The best shape of cluster for the t–J–V model on the tetragonal lattice at n = 3/8

Spin-½ electrons move on an infinite three-dimensional lattice, and the operators c are projected so that no site is doubly occupied. The bond vectors, in the lattice basis, are of two types:
  α (in the layers): (1,0,0), (0,1,0), with t = 1, V = 2, J = 0.5
  β (between layers): (0,0,1), with t = 0.8, V = 1.6, J = 0.32
Each site has six bonds.

  H = Σ_bonds [−t T_ij + V n_i n_j + J(S_i·S_j − (1/4) n_i n_j)],

with T_ij = Σ_σ (c†_iσ c_jσ + h.c.), n_i = n_i↑ + n_i↓ and S_i the spin at i. There are n = 3/8 electrons per site, and e is the ground-state energy per site.

Which of these clusters of eight sites gives the highest lower bound on e? Sites are named by position, so 100 is the site at (1,0,0).
  (a) 003 010 011 012 013 014 023 113
  (b) 021 101 111 120 121 122 131 221
  (c) 001 002 003 010 011 012 100 101
  (d) 002 003 010 011 012 021 111 112
  (e) 010 011 012 013 021 101 111 121
  (f) 000 001 002 010 020 100 110 120
  (g) 001 010 011 020 101 110 111 120
  (h) 001 010 011 021 101 110 111 121
  (i) 000 001 010 011 100 101 110 111

Bounds are rounded outwards (lower ones down, upper ones up). Gaps come from the printed numbers.

Averaging a ground state over the lattice's symmetries keeps its energy and gives equivalent terms equal means. So if a cluster operator h has the same total coefficient, for each type of term, as one cell of H − μ Σ n_i, then e − 0.375μ = ⟨h⟩, which is at least the lowest level λ of h over all sectors of particle number and Sᶻ. Each bound has its own best μ, and a cluster's means refer to a mixture of the lowest states of h with the right density. A cell has two α bonds and one β bond, so with the sites numbered as listed, equal weights are:
cluster | bonds | shape | weight of a bond (α, β) | of a site
(a) | α 15 57 58, β 23 34 45 56 | tree | 2/3, 1/4 | 1/8
(b) | α 15 23 35 57 58, β 45 56 | tree | 2/5, 1/2 | 1/8
(c) | α 15 18 26, β 12 23 45 56 78 | 4-ring, four dangling sites | 2/3, 1/5 | 1/8
(d) | α 15 46 47 58, β 12 34 45 78 | 4-ring, four dangling sites | 1/2, 1/4 | 1/8
(e) | α 25 27 58 67 78, β 12 23 34 | 4-ring, four dangling sites | 2/5, 1/3 | 1/8
(f) | α 14 16 45 47 58 67 78, β 12 23 | two 4-rings, two dangling sites | 2/7, 1/2 | 1/8
(g) | α 13 15 24 26 37 48 57 68, β 23 67 | three 4-rings | 1/4, 1/2 | 1/8
(h) | α 13 15 26 34 37 48 57 78, β 23 67 | three 4-rings | 1/4, 1/2 | 1/8
(i) | α 13 15 24 26 37 48 57 68, β 12 34 56 78 | six 4-rings | 1/4, 1/4 | 1/8

Upper bounds come from trial states. Uncorrelated sites, filled at random, have energy about 0.7411. A Fermi sea with one fixed spin direction on each site in a doubled cell (a net spin of 0.19 per site, densities that differ by up to 0.56 on equivalent sites) gives e ≤ −0.3492. Separate rods holding 2/3 of the bonds, in matrix-product states of bond dimension 50, give e ≤ −0.2604. A gap is the distance from a lower bound to −0.3492, relative to the energy 0.7411 + 0.3492 = 1.0903 gained over the uncorrelated sites.

Each bound is at its best μ. N lists the particle numbers in one optimal mixture, with uncertified probabilities.
cluster | equal weights | optimized weights | gap | N | seconds
(a) | −1.3464 | −1.1406 | 73% | 2 (0.23), 3 (0.60), 4 (0.13), 5 (0.02), 6 (0.02) | 0.9
(b) | −1.2035 | −0.9810 | 58% | 2 (0.54), 3 (0.29), 6 (0.15), 7 (0.02) | 0.7
(c) | −1.5734 | −1.3654 | 93% | 2 (0.09), 3 (0.82), 4 (0.09) | 2
(d) | −1.4232 | −1.2879 | 86% | 2 (0.127), 3 (0.745), 4 (0.128) | 1
(e) | −1.3848 | −1.1659 | 75% | 2 (0.24), 3 (0.52), 4 (0.24) | 1
(f) | −1.4159 | −1.2676 | 84% | 3 | 0.8
(g) | −1.2859 | −1.1695 | 75% | 3 | 0.3
(h) | −1.2371 | −1.0388 | 63% | 2 (0.17), 3 (0.66), 4 (0.17) | 0.6
(i) | −1.0379 | −1.0379 | 63% | 3 | 0.3

Cluster (b) is best after optimization, while with equal weights (i) is best. More bonds do not settle it: (i) has 12, against 7 in (b). Reweighting helps (b) most, by 0.2225.

The weights of (c), at μ = 0.81, round to
  h = −1.14 T_15 − 0.82 T_18 − 0.04 T_26 − 0.46 T_12 − 0.02 T_23 − 0.09 T_45 − 0.15 T_56 − 0.08 T_78 − 0.38 S_1·S_5 + 1.23 S_1·S_8 + 0.15 S_2·S_6 − 0.13 S_1·S_2 + 0.17 S_2·S_3 + 0.18 S_4·S_5 − 0.11 S_5·S_6 + 0.21 S_7·S_8 + 0.83 n_1 n_5 + 2.53 n_1 n_8 + 0.39 n_2 n_6 + 0.7 n_1 n_2 + 0.15 n_2 n_3 + 0.35 n_4 n_5 + 0.08 n_5 n_6 + 0.24 n_7 n_8 + 0.15 n_1 − 0.29 n_2 − 0.02 n_3 − 0.1 n_4 − 0.09 n_5 − 0.07 n_6 − 0.05 n_7 − 0.34 n_8.
With 0, 1, 2, … electrons the lowest levels are about 0.00, −1.52, −1.673, −1.670, −1.665, −1.658, −1.35, −0.87, 3.21. The proved minimum gives e ≥ −1.6733 + 0.81 × 0.375 ≥ −1.3696. A separate certificate, not shown, has less rounded coefficients, and its own minimum over all particle numbers gives −1.3654.

For (b), at μ = 1.93, h is the sum over rows of the coefficient times the average of the operators.
operators | equal share | mean at equal shares (uncertified) | optimized coefficient, rounded
T_ij on α bonds, total −2:
  T_15, T_57, T_58 | 3/5 | 0.52 | −1.38
  T_23 | 1/5 | 0.94 | −0.09
  T_35 | 1/5 | 0.19 | −0.53
S_i·S_j on α bonds, total 1:
  S_1·S_5, S_5·S_7, S_5·S_8 | 3/5 | −0.05 | −0.28
  S_2·S_3 | 1/5 | −0.001 | 0.77
  S_3·S_5 | 1/5 | −0.004 | 0.51
n_i n_j on α bonds, total 3.75:
  n_1 n_5, n_5 n_7, n_5 n_8 | 3/5 | 0.07 | 1.95
  n_2 n_3 | 1/5 | 0.02 | 0.59
  n_3 n_5 | 1/5 | 0.09 | 1.21
n_i, total −1.93:
  n_1, n_7, n_8 | 3/8 | 0.34 | −0.63
  n_2 | 1/8 | 0.63 | −0.07
  n_3 | 1/8 | 0.38 | −0.26
  n_4, n_6 | 1/4 | 0.32 | −0.44
  n_5 | 1/8 | 0.33 | −0.53
The terms that leave no choice add −0.8(T_45 + T_56)/2 + 0.32(S_4·S_5 + S_5·S_6)/2 + 1.52(n_4 n_5 + n_5 n_6)/2.
The levels are about 0.00, −1.50, −1.703, −1.705, −1.62, −1.63, −1.707, −1.711, 2.49. The proved minimum gives e ≥ −1.7115 + 1.93 × 0.375 ≥ −0.9878. A separate certificate with less rounded coefficients gives −0.9810. Equal weights let ⟨T_23⟩ exceed ⟨T_35⟩ by 0.75, and the optimum brings both to about 0.47.

The gap 0.6318 of (b) splits among the terms of H by the difference of their uncertified means:
term | coefficient per site | mean in the bound | in the best trial state | part of the gap
T_ij on α bonds | −2 | 0.4651 | 0.2423 | 0.446
T_ij on β bonds | −0.8 | 0.4440 | 0.1773 | 0.213
S_i·S_j on α bonds | 1 | −0.0385 | 0.0119 | 0.050
n_i n_j on α bonds | 3.75 | 0.0658 | 0.0476 | −0.068
S_i·S_j on β bonds | 0.32 | −0.0460 | 0.0136 | 0.019
n_i n_j on β bonds | 1.52 | 0.0730 | 0.0544 | −0.028

Two shapes can share H, each adding its own λ. Pairing (b) with (i) gives −0.9664 and with (h) −0.9794, and pairing it with (a), (c), (d), (e), (f) or (g) gains nothing at this precision.

Result: −0.9664 ≤ e ≤ −0.3492, a gap of 57%. The lower bound comes from pairing (b) with (i), by a separate certificate that is not shown.

With J and V tripled, the optimized bounds become (a) −0.8926, (b) −0.7615, (c) −1.0692, (d) −0.9866, (e) −0.8331, (f) −0.9455, (g) −0.8133, (h) −0.7153 and (i) −0.6698, so now (i) is best.